The scattering length of the potential e^(−3r) (1 − e^(−r))² in the s wave, bounded by its Born series

In the continuum in three dimensions, H = −∇² + g v(r) (ħ = 1, mass ½), with v(r) = e^(−3r) (1 − e^(−r))². At zero energy and ℓ = 0 the radial function R approaches 1 − a/r. How tightly do N Born terms confine a at g = −30 and g = 1200, and what changes with v multiplied by e^(−r)?

Bounds are rounded outwards (lower ones down, upper ones up), as is the limit on the eigenvalues x, but coefficients in formulas go to the nearest. Percentages, except shares of μ, come from the printed numbers.

Expand r R = Σ(−g)ⁿfₙ from the free solution f₀ = r. Later orders are bounded and solve −fₙ₊₁″ = v fₙ with fₙ₊₁(0) = 0. Then a = m₀g − m₁g² + m₂g³ − …, with mₙ = fₙ₊₁(∞).

v f₀ = r e^(−3r) − 2r e^(−4r) + r e^(−5r)
f₁ = 1489/54000 − (2/27 + r/9)e^(−3r) + (1/16 + r/8)e^(−4r) − (2/125 + r/25)e^(−5r)
m₀ = 1489/54000 ≈ 0.02757407
m₁ ≈ 0.0005188394, m₂ ≈ 0.00001029433, m₃ ≈ 2.054157×10⁻⁷, m₄ ≈ 4.101924×10⁻⁹, m₅ ≈ 8.191902×10⁻¹¹, m₆ ≈ 1.636017×10⁻¹²

These are moments of a positive measure μ on the eigenvalues x of the Birman–Schwinger kernel K = √v (−∇²)⁻¹ √v, and a = ∫ g dμ/(1 + gx). Here Tr K = 47/1800 ≈ 0.026111, which exceeds each x, so 0 < x < 1/38. For g > −38, Jensen's inequality for dμ shows that (1489g/54000)/(1 + 0.0188162g) is below a for repulsion and above it for attraction. For x dμ it gives a ≤ 1489g/54000 − 0.000518839g²/(1 + 0.0198411g). For (1 − 38x)dμ, whose mean is (m₁ − 38m₂)/(m₀ − 38m₁) ≈ 0.0162448, it gives a ≥ 0.0205337g/(1 + 0.0162448g) + 0.00704037g/(1 + g/38). With m₀m₂ − m₁² ≈ 1.4662×10⁻⁸, m₀m₃ − m₁m₂ ≈ 3.2304×10⁻¹⁰ and m₁m₃ − m₂² ≈ 6.0450×10⁻¹³, the two-point Gauss rule sharpens the first formula to (1489g/54000 + 0.0000886771g²)/(1 + 0.0220322g + 0.0000412279g²). Decimals are shown rounded, while these formulas, the Born sums and the bounds use unrounded ones. The tables use such rules for N moments, fixing nodes at the ends of the range as needed (Radau, Lobatto), and gaps are relative to a as found by direct integration.

At g = −30 the sector has no bound state, since 30 < 38:
N | Born sum | lower | upper | gap
1 | −0.8272 | −3.93 | −0.82 | 157%
2 | −1.294 | −3.05 | −1.899 | 58%
3 | −1.572 | −2.21 | −1.9808 | 12%
4 | −1.739 | −2.008 | −1.98705 | 1.1%
5 | −1.838 | −1.98754 | −1.9871610 | 0.019%
6 | −1.898 | −1.9871724 | −1.987163475 | 0.00045%
Direct integration (uncertified) gives −1.987163498, so the four-term sum misses by 12% and the Gauss rule by 0.0057%.

At g = 1200 the series diverges, its radius being below m₀/m₁ ≈ 53.15:
N | Born sum | lower | upper | gap
1 | 33.09 | 1.01 | 33.1 | 1640%
2 | −714.0 | 1.40 | 10.16 | 448%
3 | 17070 | 1.46 | 2.98 | 78%
4 | −408900 | 1.85 | 2.86 | 52%
5 | 9798000 | 1.858 | 2.017 | 8.1%
6 | −2.348×10⁸ | 1.9445 | 2.013 | 3.5%
7 | 5.627×10⁹ | 1.9449 | 1.9563 | 0.58%
Direct integration (uncertified) gives 1.9533, so the upper bound has 90% of the slack at N = 4.

With v multiplied by e^(−r):
v f₀ = r e^(−4r) − 2r e^(−5r) + r e^(−6r)
f₁ = 919/108000 − (1/32 + r/16)e^(−4r) + (4/125 + 2r/25)e^(−5r) − (1/108 + r/36)e^(−6r)
m₀ = 919/108000 ≈ 0.008509259
m₁ ≈ 0.00006321478, m₂ ≈ 4.946635×10⁻⁷, m₃ ≈ 3.892328×10⁻⁹
Now Tr K = 37/3600 ≈ 0.010278, so 0 < x < 1/97. For g > −97, 0.00628100g/(1 + 0.00640711g) + 0.00222826g/(1 + g/97) ≤ a ≤ 919g/108000 − 0.0000632148g²/(1 + 0.00782512g). At g = −30 that is −0.33005 ≤ a ≤ −0.329624, around the integrated −0.32965493, a gap of 0.13% instead of 12%. The Gauss rule (919g/108000 + 0.0000106845g²)/(1 + 0.00868457g + 6.38476×10⁻⁶ g²) gives a ≤ −0.32965474. Numerically, the largest x is 1/127.0 instead of 1/50.07, and its share of μ 94% again.